A spin-4 Bose gas with collision energies 5, 2, 5, 0, 5: bounds for all particle numbers

N bosons of spin f = 4 share one spatial mode, so each has 9 states. With n_F the number of pairs of total spin F = 0, 2, 4, 6, 8,
H = 5 n₀ + 2 n₂ + 5 n₄ + 5 n₈.
Bound the ground-state energy E_N for every N, and the energy per pair e = lim 2E_N/N².

Bounds are rounded outwards (lower ones down, upper ones up). Gaps and percentages come from the printed numbers.

The energy per pair is linear in the fractions x_F of pairs with each F, and any condensate bounds it from above. In one Zeeman state the x_F are squared Clebsch–Gordan coefficients, and the energies are about 5 for |4⟩, 2.667 for |3⟩, 3.727 for |2⟩, 3.290 for |1⟩ and 3.557 for |0⟩. The lowest has x = (0, 0, 0, 7/15, 8/15). Among all superpositions of two Zeeman states, the following have the two lowest interior minima. The state √p |3⟩ + √(1 − p) |−2⟩ has (8/3) p² + (41/11) (1 − p)² + (86/33) p(1 − p), which is 359/165 ≤ 2.1758 at p = 16/25. The state √p |3⟩ + √(1 − p) |−1⟩ has (8/3) p² + (760/231) (1 − p)² + (32/11) p(1 − p), which is 793/363 ≤ 2.1846 at p = 53/88. Varying all 9 amplitudes gives e ≤ 2.1756, with x ≈ (0.00012, 0.15432, 0.05315, 0.47230, 0.32011).

For k = 1, …, 8, the rank-k multipole's square, N + 2 Σ R_k(F) n_F with the 6j symbol R_k(F) = 9{4 4 F; 4 4 k}, isn't negative. So G_k = Σ R_k(F) x_F ≥ −1/(N − 1), which tends to 0. Minimizing over the x_F under such conditions bounds e from below. Start from e ≥ 0 at x₆ = 1, and each time impose the violated one that gains most. Bounds come from the unrounded minima.
1. G₃ = (−770 x₀ − 167 x₂ + 365 x₄ − 119 x₆ + 196 x₈)/770 is −0.155 there. Imposing G₃ ≥ 0 gives e ≥ 1.2293, at x₄ = 119/484 and x₆ = 365/484. In its place, G₂ (which was −0.51) would give 0.9450.
2. G₂ = (1540 x₀ + 883 x₂ − 230 x₄ − 791 x₆ + 784 x₈)/1540 is −0.424 there. Imposing G₂ ≥ 0 gives e ≥ 2.1717, at x₂ ≈ 0.378, x₄ ≈ 0.283 and x₆ ≈ 0.339. In its place, G₁ (which was −0.085) would give 1.3636.
3. G₁ = (−20 x₀ − 17 x₂ − 10 x₄ + x₆ + 16 x₈)/20 is −0.446 there. Imposing G₁ ≥ 0 gains nothing, but moves the minimum to x₂ ≈ 0.202, x₄ ≈ 0.103, x₆ ≈ 0.444 and x₈ ≈ 0.251.
All 8 now hold. As Σ x_F = 1,
5 x₀ + 2 x₂ + 5 x₄ + 5 x₈ = 215/99 + (20/3) G₃ + (20/9) G₂ + (80/11) x₀,
so for every N, (215/99) N(N − 1) − (80/9) N ≤ 2E_N ≤ 2.1756 N(N − 1).

Unrounded, the best condensate has G₁ ≈ 0.12, G₂ ≈ 0.0010, G₃ ≈ 9.1×10⁻⁵, G₄ ≈ 0.17, G₅ ≈ 0.26, G₆ ≈ 0.041, G₇ ≈ 0.085, G₈ ≈ 0.087. With its energy rounded up to 2.1756, the excess of 0.0039 over 2.1717 comes from the certificate's terms (multiplier times value in the unrounded state), led by (20/9)·0.00105 for G₂ (60%), (80/11)·0.000124 for x₀ (23%) and (20/3)·9.10×10⁻⁵ for G₃ (16%). The other 1% is rounding.

Any q of the bosons have at least the q-particle ground energy, so that energy per pair also bounds e. It can be taken for the plain H, or after subtracting the best multiples of the G_k.
q | levels | e ≥, plain | e ≥, with G_k | gap | time
2 | 5 | 0.0000 | 2.1717 | 0.37% | 2 ms
3 | 13 | 0.8621 | 2.1717 | 0.37% | 60 ms
4 | 33 | 1.2558 | 2.1717 | 0.37% | 0.1 s
6 | 151 | 1.6037 | 2.1717 | 0.37% | 0.3 s
8 | 526 | 1.7505 | 2.1717 | 0.37% | 1 s
Gaps are shares of 29/9 − 2.1756, the gain over the mean pair energy. So 2.1717 ≤ e ≤ 2.1756. With the energy capped at that upper bound, the linear program proves that the optimal condensate has x₀ ≤ 0.001 and a spin per boson, √(20 G₁), of at most 2.26.

At finite N, the bounds on E_N are:
N | ≥ (same certificate) | ≥ (linear program at this N) | ≤ (diagonalization) | ≤ (condensate)
6 | 5.9 | 8.9 | 24.1 | 32.7
8 | 25.2 | 25.3 | 49.1 | 61.0
9 | 38.1 | 38.1 | 64.5 | 78.4
12 | 90.0 | 90.0 | 125.7 | 143.6
16 | 189.4 | 189.4 | 236.8 | 261.1